Lower bounds from smaller clusters, for charges (−1, −1, −1, +2, +2) of masses (10, 3, 2, 1.5, 1)

Five point charges move in continuous three-dimensional space, with H = Σ pᵢ²/2mᵢ + Σᵢ<ⱼ qᵢqⱼ/rᵢⱼ and ħ = 1. Particles 1 to 5 have charges −1, −1, −1, +2, +2 and masses 10, 3, 2, 1.5, 1. E is the bottom of the spectrum, at zero total momentum. Labels such as 14 name groups of particles. Bound E by splitting H.

Bounds are rounded outwards (lower ones down, upper ones up), with each ν in the sums over pairs rounded down. Gaps, and percentages of them, come from the printed numbers.

If H is split into pieces, E is at least the sum of their ground energies. An attraction −g/r with kinetic energy νk²/2, where the momentum k is conjugate to the separation, has the ground energy −g²/(2ν). An isolated pair has ν = 1/mᵢ + 1/mⱼ:
attracting pairs | g | ν | energy alone
14 | 2 | 23/30 | −60/23
15 | 2 | 1.1 | −20/11
24 | 2 | 1 | −2
25 | 2 | 4/3 | −1.5
34 | 2 | 7/6 | −12/7
35 | 2 | 1.5 | −4/3

Drop the repulsions (12, 13, 23, 45) and divide each particle's kinetic energy equally among its attractions. Rounded down, the pairs get ν₁₄ = 0.2722; ν₁₅ = 0.3833; ν₂₄ = 7/18; ν₂₅ = 0.5; ν₃₄ = 0.4722; ν₃₅ = 7/12, so E ≥ −½[4/0.2722 + 4/0.3833 + 4/(7/18) + 4/0.5 + 4/0.4722 + 4/(7/12)] ≥ −29.373. Better, particle 1 gives 0.57 to 14 and 0.43 to 15; 2 gives 0.68 to 24 and 0.32 to 25; 3 gives 0.7 to 34 and 0.3 to 35; 4 gives 0.57 to 14, 0.31 to 24 and 0.12 to 34; 5 gives 0.39 to 15, 0.33 to 25 and 0.28 to 35. Then ν₁₄ = 0.437; ν₁₅ = 0.433; ν₂₄ = 13/30; ν₂₅ = 0.4366; ν₃₄ = ν₃₅ = 0.43, and E ≥ −½[4/0.437 + 4/0.433 + 4/(13/30) + 4/0.4366 + 2 × 4/0.43] ≥ −27.695.

At zero total momentum p₁ can be eliminated, and any combination Σcₙpₙ with cⱼ − cᵢ = 1 (and c₁ = 0) is conjugate to the separation of i and j. A semidefinite program picks
k₁₄ = 0.378p₂ + 0.38p₃ + p₄ + 0.231p₅, ν₁₄ = 0.525
k₁₅ = 0.279p₂ + 0.29p₃ + 0.16p₄ + p₅, ν₁₅ = 0.629
k₂₄ = −0.551p₂ + 0.014p₃ + 0.449p₄ − 0.123p₅, ν₂₄ = 0.617
k₂₅ = −0.416p₂ + 0.032p₃ − 0.083p₄ + 0.584p₅, ν₂₅ = 0.699
k₃₄ = 0.011p₂ − 0.636p₃ + 0.364p₄ − 0.11p₅, ν₃₄ = 0.685
k₃₅ = 0.02p₂ − 0.506p₃ − 0.072p₄ + 0.494p₅, ν₃₅ = 0.754
To three decimals, Σνk² is 0.433p₂² + 0.6p₃² + 0.765p₄² + 1.097p₅² + 0.2p₂·p₃ + 0.199p₂·p₄ + 0.2p₂·p₅ + 0.199p₃·p₄ + 0.2p₃·p₅ + 0.199p₄·p₅, and twice the kinetic energy is 0.433p₂² + 0.6p₃² + 0.767p₄² + 1.1p₅² + 0.2p₂·p₃ + 0.2p₂·p₄ + 0.2p₂·p₅ + 0.2p₃·p₄ + 0.2p₃·p₅ + 0.2p₄·p₅. Unrounded, the latter minus the former is positive semidefinite. So E ≥ −½[4/0.525 + 4/0.629 + 4/0.617 + 4/0.699 + 4/0.685 + 4/0.754] ≥ −18.665.

A triple can also keep part of a repulsion. Each takes a positive part of the kinetic form, which fixes its three ν (rounded here, with their shares of the isolated values; the rest of each is spent in triples that lack that pair). Its energy is at least inf (hφ)/φ for its Hamiltonian h and any φ > 0 (Barta). Here log φ is a polynomial of 255 terms in compactified distances, and Bernstein expansions verify the infimum. With optimized shares:
145: potential −1.08/r₁₄ − 1.3/r₁₅ + 1.28/r₄₅, with ν₁₄ = 0.3329 (43%), ν₁₅ = 0.4745 (43%), ν₄₅ = 0.4004 (24%). Its pair 15 alone would have −1.781, and the triple is above −1.8025.
245: potential −1.08/r₂₄ − 1.22/r₂₅ + 1.36/r₄₅, with ν₂₄ = 0.4260 (43%), ν₂₅ = 0.5436 (41%), ν₄₅ = 0.0380 (2.3%). Its pair 25 alone would have −1.369, and the triple is above −1.3798.
345: potential −1.08/r₃₄ − 1.16/r₃₅ + 1.36/r₄₅, with ν₃₄ = 0.5301 (45%), ν₃₅ = 0.6115 (41%), ν₄₅ = 0.0075 (0.45%). Its pair 35 alone would have −1.100, and the triple is above −1.1069.
124: potential −0.5/r₁₄ − 0.56/r₂₄ + 0.63/r₁₂, with ν₁₄ = 0.1859 (24%), ν₂₄ = 0.2277 (23%), ν₁₂ = 0.0053 (1.2%). Its pair 24 alone would have −0.6886, and the triple is above −0.6927.
134: potential −0.42/r₁₄ − 0.52/r₃₄ + 0.58/r₁₃, with ν₁₄ = 0.1528 (20%), ν₃₄ = 0.2342 (20%), ν₁₃ = 0.0092 (1.5%). Its pair 34 alone would have −0.5773, and the triple is above −0.5847.
234: potential −0.36/r₂₄ − 0.4/r₃₄ + 0.46/r₂₃, with ν₂₄ = 0.1476 (15%), ν₃₄ = 0.1823 (16%), ν₂₃ = 0.0040 (0.48%). Its pair 34 alone would have −0.4388, and the triple is above −0.4419.
125: potential −0.36/r₁₅ − 0.34/r₂₅ + 0.37/r₁₂, with ν₁₅ = 0.1913 (17%), ν₂₅ = 0.1922 (14%), ν₁₂ = 0.0017 (0.39%). Its pair 15 alone would have −0.3387, and the triple is above −0.3613.
135: potential −0.34/r₁₅ − 0.38/r₃₅ + 0.42/r₁₃, with ν₁₅ = 0.1766 (16%), ν₃₅ = 0.2157 (14%), ν₁₃ = 0.0038 (0.63%). Its pair 35 alone would have −0.3347, and the triple is above −0.3434.
235: potential −0.44/r₂₅ − 0.46/r₃₅ + 0.54/r₂₃, with ν₂₅ = 0.2322 (17%), ν₃₅ = 0.2559 (17%), ν₂₃ = 0.0044 (0.53%). Its pair 25 alone would have −0.4169, and the triple is above −0.4193.
So E ≥ −1.8025 − 1.3798 − 1.1069 − 0.6927 − 0.5847 − 0.4419 − 0.3613 − 0.3434 − 0.4193 ≥ −7.133.

From above, 300 correlated Gaussians give E ≤ −5.217, in ball arithmetic. Relative to that energy:
pieces | E ≥ | gap | seconds
pairs, equal shares | −29.373 | 463% | –
pairs, tuned shares | −27.695 | 431% | –
pairs, mixed momenta | −18.665 | 258% | 0.04
triples | −7.133 | 37% | 160
Thus −7.133 ≤ E ≤ −5.217, from the row for triples. Triples close 86% of the gap that pairs leave.

The rest is uncertified. The triples' own trial energies add up to −7.074, so up to about 3.1% of their gap comes from bounding them, and the rest from the splitting. With the repulsions dropped, the best triples would give about −18.0. In the Gaussian state the repulsion is 1.24 (12), 1.09 (13), 0.951 (23) and 3.40 (45), or 50% of the pairs' gap of 13.448. Each triple's mean in that state exceeds its bound. The last column is the loss, relative to |E|, of the best splitting without that triple and its copies.
triple | mean | excess, over all copies | loss without it
145 | −1.5068 | 0.2957 | 24%
245 | −1.1042 | 0.2756 | 23%
345 | −0.8341 | 0.2728 | 21%
124 | −0.5257 | 0.1670 | 13%
134 | −0.4280 | 0.1567 | 9.2%
234 | −0.2707 | 0.1712 | 5.0%
125 | −0.1441 | 0.2172 | 4.9%
135 | −0.1534 | 0.1900 | 4.8%
235 | −0.2507 | 0.1686 | 6.2%

The relaxations' optimal ⟨1/r⟩, beside the Gaussian state's:
pairs | coupling | pairs' optimum | triples' optimum | Gaussians
12 | +1 | dropped | 0.81 | 1.24
13 | +1 | dropped | 0.68 | 1.09
14 | −2 | 3.81 | 2.0 | 2.21
15 | −2 | 3.18 | 1.6 | 1.19
23 | +1 | dropped | 0.54 | 0.951
24 | −2 | 3.24 | 1.6 | 1.50
25 | −2 | 2.86 | 1.4 | 1.23
34 | −2 | 2.92 | 1.4 | 1.24
35 | −2 | 2.65 | 1.2 | 1.18
45 | +4 | dropped | 0.47 | 0.851